A lower bound on the ⁴S° energy of Mo³⁹⁺, starting from three moments of the distance between electrons

In Mo³⁹⁺, N = 3 electrons move around a fixed nucleus of charge Z = 42. In atomic units their nonrelativistic Hamiltonian is H = Σ h_i + Σ 1/r_ij, with h = −½∇² − Z/r and the second sum over the 3 pairs. We bound E, the lowest energy with total spin S = 3/2, orbital angular momentum L = 0 and odd parity, in the continuum and not just in a basis set. H conserves those and the z components of S and L, so we fix them all. States and levels of H always mean those of this sector. Working is shown rounded, but the final bounds have been verified in interval arithmetic from the exact integrals. Bounds on E are rounded outwards, and the windows between them come from the printed numbers. Some other working uses unrounded values, so its last digits may not match, and a number printed as zero may only be small.

Shells and pairs
The levels of h are −Z²/2n², which is −882 for the K shell (1s) and −220.5 for the L shell (2s and 2p). Call everything orthogonal to them external, or X. There h ≥ −Z²/18 = −98.00. With any K electron, the other two would need L = 0 and odd parity, which two electrons can't have. The lowest occupation of the shells is L³, with a one-electron energy of −(3/8)Z² = −661.5. Its only ⁴S° term comes from the configuration 2p³.

The mean of any function of r₁₂ in a pair state is a combination of the direct and exchange radial integrals F^k and G^k of its k-th Legendre component. For Z = 1 these are:
integral | r₁₂ | 1/r₁₂ | 1/r₁₂²
F⁰(2s,2p) | 2001/256 | 83/512 | 17/420
G¹(2s,2p) | −837/256 | 45/512 | 3/56
F⁰(2p,2p) | 1815/256 | 93/512 | 11/210
F²(2p,2p) | −165/256 | 45/512 | 2/21

They scale as 1/Z, Z and Z². Here are the pair states at Z = 42, with the mean number of pairs that the ⁴S° term has in each.
pair | number | integrals | ⟨r₁₂⟩ | ⟨1/r₁₂⟩ | ⟨1/r₁₂²⟩
2s2p ³P° | 0 | F⁰ − (1/3)G¹ | 0.2121 | 5.578 | 39.90
2p² ³P | 3 | F⁰ − (1/5)F² | 0.1719 | 6.891 | 58.80

The upper bound
Summed over the pairs, the repulsion is 3·6.891 = 20.67, so the hydrogenic state has the energy −640.83. With Z − q in place of Z in its orbitals, it has −(3/8)(Z² − q²) + 0.4922(Z − q). That is least at q = 0.656, and gives E ≤ −640.98.

A first lower bound
Bazley's inequality says that 1/r₁₂ ≥ Π(Π r₁₂ Π)⁻¹Π for any projector Π on pair states. Take Π to project on the LL pair states. The resulting Hamiltonian conserves the occupation of the shells. A pair within Π keeps a repulsion of 1/⟨r₁₂⟩. All other pairs keep nothing.

In L³ the repulsion kept is 3·5.818 = 17.45, which gives an energy of −644.05. Each other occupation that occurs in the sector has a floor under its energy.
occupation | one-electron energy ≥ | lowest term | repulsion kept | floor
L²X | −539.00 | 2s 2p ³P° | 4.72 | −534.28
LX² | −416.50 | – | 0 | −416.50
The only remaining occupation that symmetry doesn't rule out is X³, with a floor of −294.00.
Every floor is higher, so E ≥ −644.05.

Spending the spare energy
The other occupations have energy to spare, and we can trade it for more repulsion in the lowest one. Write V = 1/r₁₂, W = Π(Π r₁₂ Π)⁻¹Π and Q = 1 − Π. Bazley's inequality loses Δ = ΠVΠ − W. For any operator Y, expanding (1 − r₁₂Y)†V(1 − r₁₂Y) ≥ 0 gives V ≥ Y + Y† − Y†r₁₂Y. With Y = (1 − τ)W + τVΠ, that is V ≥ ΠVΠ − (1 − τ)²Δ + τ(QVΠ + ΠVQ). The last term takes the pair out of Π, and we remove it by completing a square with any κ > 0:
V ≥ ΠVΠ − (1 − τ)²Δ − τ²σ²/κ − κQ, where σ² = ΠV²Π − (ΠVΠ)².
The best τ is Δκ/(Δκ + σ²), which recovers τΔ. In return, a pair that is outside Π now attracts with strength κ. We use this only where the other electron is in the L shell, and keep Bazley's inequality elsewhere.

For example, 2p² ³P has Δ = 6.891 − 1/0.1719 = 1.07 and σ² = 58.80 − 6.891² = 11.3. For small κ a class of pairs recovers about κΔ²/σ². Q can be divided as well. Let a pair with both electrons external pay κ′ in place of κ. If σ′² is the share of σ² that comes from such states, then σ²/κ becomes (σ² − σ′²)/κ + σ′²/κ′. Finding σ′² takes further exact integrals, beyond the three moments. Summed over the pairs:
pairs | Δ | σ² | σ′² | Δ²/σ²
LL | 3.22 | 34.0 | 19.1 | 0.30

Each other occupation pays for every pair whose removal leaves the same shells as removing a pair from L³. Its spare energy, the height of its floor above −644.05, has to cover both that payment and the gain in the bound.
occupation | spare energy | payment
L²X | 109.8 | 2κ
LX² | 227.5 | κ′

We optimize the prices in several forms, to two digits, and note which occupation has the least left over.
form | κ | κ′ | least left over | gain
all equal | 53 | 53 | L²X | 2.68
all free | 53 | 220 | L²X | 2.89

The proof
LL pairs: σ²/κ is 14.9/53 + 19.1/220 = 0.367, so take τ = 0.90 ≈ 3.22/(3.22 + 0.367). The loss is 0.10²·3.22 + 0.90²·0.367 = 0.330.
So L³ keeps a repulsion of 20.67 − 0.33 = 20.34, for an energy of −641.16. After paying, the lowest other floors are −534.28 − 2·53 = −640.28 for L²X, −416.50 − 220 = −636.50 for LX² and −294.00 for X³.

Result
−641.16 ≤ E ≤ −640.98. The window of 0.18 is 0.87% of the hydrogenic state's repulsion, where Bazley's inequality alone left 3.07.